Barta's bound for the XY model on a polyhedron of 8 triangles, 4 quadrilaterals and 4 hexagons

For 18 spins 1/2, H = Σ (−SᵢˣSⱼˣ − SᵢʸSⱼʸ) over 32 bonds: the path 1–2–…–18, 1–6, 1–7, 2–14, 3–16, 3–17, 4–17, 5–9, 6–8, 7–12, 8–11, 9–11, 10–18, 13–15, 14–16, 15–18. Bound the lowest energy E with total Sᶻ = 0, and the step from E to the lowest energy with Sᶻ = 1.

Bounds are rounded outwards (lower ones down, upper ones up) unless marked “about”, and the stars' minima are rounded down. Errors and the step's range come from the printed bounds.

Every exchange element is −1/2, though the graph has odd loops, so E ≥ min Hψ/ψ for any ψ > 0 on the 48,620 configurations with 9 spins down. If a counts antiparallel bonds, ψ = 1 has Hψ/ψ = −0.5a. As a is at most 28 and averages 32×2×9×9/(18×17) = 288/17, −14 ≤ E ≤ −8.470.

Take ψ = tᵃ with t = 1.11. Exchanging an antiparallel bond's spins adds −½t^(the change in a) to the diagonal energy. The worst configuration at 11 of the 21 values of a:
a | configurations | down spins of the worst | Hψ/ψ
28 | 2 | {1,3,5,8,10,12,14,15,17} | −½(16t⁻³ + 12t⁻⁴) ≥ −9.802
24 | 168 | {1,3,4,6,9,10,12,14,15} | −½(t + 4 + 3t⁻¹ + 7t⁻² + 8t⁻³ + t⁻⁴) ≥ −10.002
22 | 1056 | {2,3,4,6,7,9,10,13,15} | −½(2t² + 2t + 4 + 4t⁻¹ + 6t⁻² + 4t⁻³) ≥ −10.042
20 | 3906 | {1,4,5,7,10,11,14,15,16} | −½(2t² + 6t + 4 + 6t⁻¹ + 2t⁻²) ≥ −10.077
18 | 7528 | {2,3,4,7,8,9,10,13,14} | −½(7t² + 3t + 5 + 3t⁻¹) ≥ −9.829
16 | 6220 | {1,2,4,8,9,11,13,14,15} | −½(t⁴ + 2t³ + 4t² + 7t + t⁻¹ + t⁻²) ≥ −9.333
14 | 3720 | {2,3,4,8,9,10,11,13,14} | −½(4t⁴ + 2t³ + 4t² + 2t + 2) ≥ −8.978
12 | 1438 | {2,3,4,5,9…13} | −½(2t⁵ + 4t⁴ + 2t³ + 2t² + 2t) ≥ −8.431
10 | 280 | {1,5,6,7,12…16} | −½(2t⁵ + 4t⁴ + 2t³ + 2t²) ≥ −7.321
8 | 36 | {1…9} | −½(2t⁵ + 2t⁴ + 2t³ + 2t²) ≥ −5.803
4 | 2 | {1,5…12} | −½(4t⁴) ≥ −3.037
The other values of a give at least −10.022, so E ≥ −10.077. Raising t worsens the row a = 20, and lowering it a = 22. Numerically, those values of a hold 17% and 8.6% of the true state's weight.

For comparison, a star of d bonds with Sᶻ = m has its lowest level at −Δ/4 − ½√((d+1)²/4 + (Δ² − 1)m²) if |m| ≤ (d − 1)/2, where Δ = 0 is the zz coupling. Its polarized states, at Δd/4, lie higher. H is half the sum of the stars of 3 and 4 bonds around every site, with the minima −4/4 and −½√(2.5² − 1×0.5²), so E ≥ ½(−8×1 − 10×1.225) = −10.125.

The eigenvector certifies −9.15767 ≤ E ≤ −9.15766. Barta's and Rayleigh's bounds, each optimized, with parameters counted after symmetry and errors relative to that upper end:
  tᵃ (1 parameter, 0.1 s): −10.071 (10%) and −9.052 (1.2%)
  a factor per bond (5 parameters, 0.2 s): −9.953 (8.7%) and −9.067 (0.99%)
  + pairs at distance 2 (13 parameters, 0.3 s): −9.539 (4.2%) and −9.141 (0.18%)
  + all pairs (24 parameters, 0.6 s): −9.330 (1.9%) and −9.1551 (0.028%)
Rayleigh's best t is about 1.180, and at its unrounded value Barta's bound is about −10.5.

With 8 spins down, such functions give [−9.213, −9.0358]. So by them alone the step lies between −9.213 + 9.1551 = −0.0579 and −9.0358 + 9.33 = 0.2942, which doesn't even show its sign. That sector's eigenvector certifies [−9.03811, −9.03810], and the two eigenvectors narrow the difference to [0.11955, 0.11957].